Metropolis dynamics of the Lifson–Roig helix–coil model

Each residue of an infinite chain is coil (c) or helical (h). A configuration's weight has a factor 3 for each h between two h's and 1/5 for each h that is next to a c. Each site flips at the rate min(1, new weight/old weight). Bound the generator's gap Δ in equilibrium.

All bounds are rounded outwards (lower ones down, upper ones up), and net rates are rounded down. The percentage width comes from the printed bounds, as does the percentage after “at least”, which is rounded down.

Minus the generator is H = Σhᵢ, where hᵢ flips site i (the dot), and is a projector times the sum g of its two rates:
context | c → h | h → c | g
cc·cc cc·ch cc·hc ch·cc ch·ch hc·cc hc·ch hc·hc | 1/5 | 1 | 6/5
cc·hh ch·hc hc·hh hh·cc hh·ch | 1 | 1/3 | 4/3
ch·hh hh·hc | 1 | 1/45 | 46/45
hh·hh | 1 | 1/675 | 676/675

Path coupling gives Δ ≥ κ if a one-site difference between two copies always heals faster, by κ, than it spreads. It spreads to a neighbour at the difference of that neighbour's two flip rates. The worst contexts, one for each net rate:
context | healing rate | spreading rates at offsets −2,−1,1,2 | net
cchh·hhhc | 676/675 | 2/3, 44/45, 224/675, 14/45 | −868/675
cchh·hchc | 46/45 | 2/3, 44/45, 2/3, 0 | −58/45
ccch·hccc | 4/3 | 4/5, 2/3, 2/3, 4/5 | −8/5
ccch·hhcc | 46/45 | 4/5, 2/3, 44/45, 2/3 | −94/45
cchh·hhcc | 676/675 | 2/3, 44/45, 44/45, 2/3 | −2.29
So it fails.

On 2 free sites (in parentheses) between fixed ones, the slowest blocks of H are
cc(cc,ch,hc,hh)hc (and 3 more with this spectrum): [[6,−3,−3,0], [−15,30,0,−15], [−15,0,30,−15], [0,−5,−5,10]]/15, characteristic polynomial x(x − 2)(15x² − 46x + 20), eigenvalues 0, (23 − √229)/15, 2, (23 + √229)/15
ch(cc,ch,hc,hh)hc: [[18,−9,−9,0], [−45,90,0,−45], [−45,0,90,−45], [0,−1,−1,2]]/45, characteristic polynomial x(x − 2)(225x² − 550x + 104), eigenvalues 0, (55 − √2089)/45, 2, (55 + √2089)/45
ch(cc,ch,hc,hh)hh (and 1 more with this spectrum): [[810,−675,−135,0], [−225,900,0,−675], [−675,0,1350,−675], [0,−15,−1,16]]/675, characteristic polynomial x(10125x³ − 46140x² + 62948x − 23664), eigenvalues 0, 0.618, 1.66, 2.28
hh(cc,ch,hc,hh)hh: [[1350,−675,−675,0], [−225,900,0,−675], [−225,0,900,−675], [0,−1,−1,2]]/675, characteristic polynomial x(3x − 4)(2025x² − 6756x + 4064), eigenvalues 0, 0.787, 4/3, 2.55

On 3 free sites, the slowest blocks of H are
cc(ccc,cch,chc,chh,hcc,hch,hhc,hhh)hc (and 3 more with this spectrum): [[27,−9,−9,0,−9,0,0,0], [−45,99,0,−45,0,−9,0,0], [−45,0,99,−45,0,0,−9,0], [0,−15,−15,75,0,0,0,−45], [−45,0,0,0,63,−9,−9,0], [0,−45,0,0,−45,135,0,−45], [0,0,−45,0,−45,0,135,−45], [0,0,0,−15,0,−1,−1,17]]/45, eigenvalues 0, 0.252, 1.29, 1.50, 2, …
ch(ccc,cch,chc,chh,hcc,hch,hhc,hhh)hc: [[405,−135,−135,0,−135,0,0,0], [−675,1485,0,−675,0,−135,0,0], [−675,0,2025,−675,0,0,−675,0], [0,−225,−225,1125,0,0,0,−675], [−675,0,0,0,1485,−135,−675,0], [0,−675,0,0,−675,2025,0,−675], [0,0,−225,0,−225,0,1125,−675], [0,0,0,−15,0,−1,−15,31]]/675, eigenvalues 0, 0.225, 1.25, (29 − √91)/15, 2.13, …

The transfer matrix on cc, ch, hc, hh is [[5,5,0,0], [0,0,1,1], [5,5,0,0], [0,0,1,15]]/5. From x(25x³ − 100x² + 70x + 14) = 0 its top eigenvalue is 3.007, with left vector (1, 1, 2.007, 29.17) and right (1, 2.007, 1, 29.17). Unrounded, these give P(ccc) = 0.000389, P(cch) = 0.000780, P(chc) = 0.0000777, P(chh) = 0.00227, P(hcc) = 0.000780, P(hch) = 0.00156, P(hhc) = 0.00227, P(hhh) = 0.992, which add up to 1 before rounding.

Upper bounds. A test function Σₓe^(ikx)uₓ gives Δ ≤ f/S, its Dirichlet form over its variance, per site. Below, [w] is 1 where the string w occurs and 0 elsewhere. For u = [c] at k = 0, f sums probability × rate × |change|² over one direction of each move that contributes: c(h→c)c 0.00007770 × 1 × 1; c(h→c)hc 5.168×10⁻⁶ × 1 × 1; c(h→c)hh 0.002262 × 1/3 × 1; ch(h→c)c 5.168×10⁻⁶ × 1 × 1; ch(h→c)hc 5.157×10⁻⁶ × 1/3 × 1; ch(h→c)hh 0.002256 × 1/45 × 1; hh(h→c)c 0.002262 × 1/3 × 1; hh(h→c)hc 0.002256 × 1/45 × 1; hh(h→c)hh 0.9874 × 1/675 × 1. S is the Fourier sum of the covariances at all distances, and both come from unrounded values. The best few distinct bounds from each length of string, with k the best multiple of π/2 or π/3 for each u:
u | mean | covariance at distance 0, 1, … | k | S | f | Δ ≤
[c] | 0.00351 | 0.00350, 0.00116, 0.000454 | 0 | 0.007284 | 0.003161 | 0.434
[ch] | 0.00234 | 0.00234, −5.50×10⁻⁶, 0.0000464 | 0 | 0.002470 | 0.001642 | 0.665
[hh] | 0.994 | 0.00582, 0.00356, 0.00129 | 0 | 0.01715 | 0.007777 | 0.454
[chh] | 0.00227 | 0.00226, −5.14×10⁻⁶, −5.14×10⁻⁶ | 0 | 0.002235 | 0.001475 | 0.660
[hhh] | 0.992 | 0.00806, 0.00580, 0.00354 | 0 | 0.03093 | 0.01508 | 0.488
[hhhh] | 0.990 | 0.0103, 0.00802, 0.00577, 0.00352 | 0 | 0.04908 | 0.02526 | 0.515
Optimizing u on 3, 4, 5, 7, 9 sites (4, 8, 16, 64, 256 parameters, 0.5 s) gives Δ ≤ 0.424, 0.415, 0.409, 0.404, 0.403 at k = 0.

Lower bounds. Let εₘ be the least nonzero level of m consecutive terms with the worst fixed boundary. Terms more than 2 apart commute, so their products are ≥ 0, and ‖h‖ ≤ 4/3. Squaring the block and adding its translates, as Knabe did, then gives Δ ≥ (mεₘ − 2² × 4/3)/(m − 2), which no length below makes positive. More flexibly, a semidefinite program makes Σᵢⱼhᵢhⱼ/(m − |i − j|) − γΣhᵢ/m + Y⊗1 − 1⊗Y ≥ 0 on the block, where Y acts on the excited states of m − 1 terms, within each class of strings that they connect. Over all translates Y cancels and only distant products are missing, so H² ≥ γH and Δ ≥ γ.
m | largest matrix | εₘ ≥ | that boundary | unknowns in Y | γ | seconds
3 | 8 | 0.2252 | ch…hc | 96 | fails (≈ −0.082) | 0.03
4 | 16 | 0.1848 | cc…hc | 448 | 0.000170 | 0.2
5 | 32 | 0.1567 | cc…cc | 1920 | 0.105 | 2
6 | 64 | 0.1228 | cc…cc | 7936 | 0.173 | 82
7 | 128 | 0.1166 | cc…cc | – | not run | 0.1
8 | 256 | 0.1224 | cc…cc | – | not run | 0.6

What mattered at m = 5. Each version of that inequality is limited by a worst block state (uncertified), whose products at distance 0, 1, … add up to about the best γ, in units of its energy. With Y = 0 it has 10, 25, 30, 25, 10% of its energy on successive terms (averaged over degenerate states), whereas Y forces equal shares.
version | % of its energy in the leading contexts | products by distance | γ
Y = 0 | cc·hh: 19, hh·cc: 19, ch·hc: 14, cc·hc: 7, the rest: 41 | 1.264, −0.878, −0.677, 0.019, 0.012 | none
no products beyond distance 2 | cc·hh: 19, hh·cc: 19, ch·hc: 13, cc·hc: 7, the rest: 42 | 1.256, −0.836, −0.490 | none
full | cc·hh: 21, hh·cc: 21, ch·hc: 10, ch·hh: 6, the rest: 42 | 1.254, −0.851, −0.403, 0.054, 0.052 | 0.105

So 0.173 ≤ Δ ≤ 0.403, a width of 57% of the upper bound. The level ε₈ ≤ 0.1225, with 3, 9, 16, 22, 22, 16, 9, 3% of its energy on successive terms (averaged over its degenerate states), lies at least 29% below Δ: the ends put it inside the bulk gap.